A wire network of six cells at flux 1/12 per square

1 · · ·
2 2 3 4
2 2 5 6

Equal digits mark the unit squares of one cell, and thin wires follow the cells' outlines. With f = 1/12 flux quanta per square, bound the lowest eigenvalue λ of (−i d/ds − a)², where a is the vector potential along a wire and junctions are Kirchhoff. In a superconductor, λ sets the Little–Parks shift of Tc.

Bounds are rounded outwards (lower ones down, upper ones up). Percentages come from the printed bounds.

From the picture's lower left corner, the junctions are at A(0, 2), B(1, 2), C(2, 2), D(3, 2), E(2, 1), F(3, 1), G(4, 1), H(2, 0), I(3, 0). A ring of length P whose flux is δ from an integer costs at least (2πδ/P)². Share out each wire's kinetic energy among rings:

cells enclosed | wires | P | flux | level | share | share×level ≥
1 | AB AB′ | 4 | 1/12 | π²/576 | 1/2 | 0.0085
4, 6 | DF DG FI GI | 6 | 1/6 | π²/324 | 1/2 | 0.0152
1, 2, 3 | AB′ AH BC CD DF EF EH | 12 | 1/2 | π²/144 | 1/4 | 0.0171
1, 2, 5 | AB′ AH BC CE EF FI HI | 12 | 1/2 | π²/144 | 1/4 | 0.0171
2, 3, 4 | AB AH BC CD DG EF EH FG | 12 | 1/2 | π²/144 | 1/4 | 0.0171
2, 5, 6 | AB AH BC CE EF FG GI HI | 12 | 1/2 | π²/144 | 1/4 | 0.0171
3, 4, 5 | CD CE DG EH FG FI HI | 8 | 1/4 | π²/256 | 1/4 | 0.0096
3, 5, 6 | CD CE DF EH FG GI HI | 8 | 1/4 | π²/256 | 1/4 | 0.0096

No wire's shares may exceed 1 in all, and each wire collects share×level from every ring through it. The phase θ is for later.

wire | cells beside it | ℓ | θ = 2πf∫x dy | share used | cost per probability
AB | 1, 2 | 1 | 0 | 1 | 0.0085 + 0.0171 + 0.0171 = 0.0427
AB′ | 1 | 3 | −π/6 | 1 | 0.0085 + 0.0171 + 0.0171 = 0.0427
AH | 2 | 4 | 0 | 1 | 0.0171 + 0.0171 + 0.0171 + 0.0171 = 0.0684
BC | 2 | 1 | 0 | 1 | 0.0171 + 0.0171 + 0.0171 + 0.0171 = 0.0684
CD | 3 | 1 | 0 | 1 | 0.0171 + 0.0171 + 0.0096 + 0.0096 = 0.0534
CE | 2, 3 | 1 | −π/3 | 1 | 0.0171 + 0.0171 + 0.0096 + 0.0096 = 0.0534
DF | 3, 4 | 1 | −π/2 | 1 | 0.0152 + 0.0171 + 0.0096 = 0.0419
DG | 4 | 2 | −2π/3 | 1 | 0.0152 + 0.0171 + 0.0096 = 0.0419
EF | 3, 5 | 1 | 0 | 1 | 0.0171 + 0.0171 + 0.0171 + 0.0171 = 0.0684
EH | 2, 5 | 1 | −π/3 | 1 | 0.0171 + 0.0171 + 0.0096 + 0.0096 = 0.0534
FG | 4, 6 | 1 | 0 | 1 | 0.0171 + 0.0171 + 0.0096 + 0.0096 = 0.0534
FI | 5, 6 | 1 | −π/2 | 1 | 0.0152 + 0.0171 + 0.0096 = 0.0419
GI | 6 | 2 | −2π/3 | 1 | 0.0152 + 0.0171 + 0.0096 = 0.0419
HI | 5 | 1 | 0 | 1 | 0.0171 + 0.0171 + 0.0096 + 0.0096 = 0.0534

The cheapest wire bounds the whole, so λ ≥ 0.0419, set by DF, DG, FI and GI. From above, London's trial state has constant modulus. If its phase winds (0, 0, 0, 0, 0, 0) times around the cells, its loop currents 2πj obey Kirchhoff's equations, with lengths as resistances and winding − flux as the source:

4j₁ − j₂ = −1/12
−j₁ + 8j₂ − j₃ − j₅ = −1/3
−j₂ + 4j₃ − j₄ − j₅ = −1/12
−j₃ + 4j₄ − j₆ = −1/12
−j₂ − j₃ + 4j₅ − j₆ = −1/12
−j₄ − j₅ + 4j₆ = −1/12

Thus j = (−14, −24, −25, −19, −25, −19)/384, and Σj×(right side) = 11/256. Times 4π², over the total length 21, this gives λ ≤ 0.08078. The windings (0, 1, 0, 0, 0, 0) give the next-lowest value, 0.1144.

Solving on each wire gives an exact count. The levels below k² number Σ⌊kℓ/π⌋ plus the negative pivots of the Hermitian matrix with diagonal Σ cot kℓ and off-diagonals −Σexp(iθ)/sin kℓ.

Here every kℓ is below π, so only the pivots count.

k | pivots, A to I | count
0.2723 | 5.04, 3.23, 6.47, 6.68, 7.92, 9.36, 3.66, 4.88, 0.0012 | 0
0.2724 | 5.04, 3.23, 6.47, 6.67, 7.92, 9.36, 3.66, 4.87, −0.0025 | 1

The count gives 0.074147 ≤ λ ≤ 0.074202. The rings reach 56% of that upper bound, and London's exceeds it by 8.9%.

The three methods at this and other fields:

flux f | rings' bound, best shares | λ | London's bound | windings
1/16 | 0.0264 | 0.0440 to 0.0441 | 0.0455 | (0, 0, 0, 0, 0, 0)
1/12 | 0.0437 | 0.074147 to 0.074202 | 0.0808 | (0, 0, 0, 0, 0, 0)
1/8 | 0.0467 | 0.0919 to 0.0920 | 0.0979 | (0, 1, 0, 0, 0, 0)
3/16 | 0.0534 | 0.111 to 0.112 | 0.149 | (0, 1, 0, 0, 0, 0)
1/4 | 0.0839 | 0.149 to 0.150 | 0.291 | (0, 1, 0, 0, 0, 0)
3/8 | 0.118 | 0.236 to 0.237 | 0.445 | (0, 2, 0, 0, 0, 1)
1/2 | 0.0986 | 0.222 to 0.223 | 0.436 | (0, 2, 0, 1, 1, 0)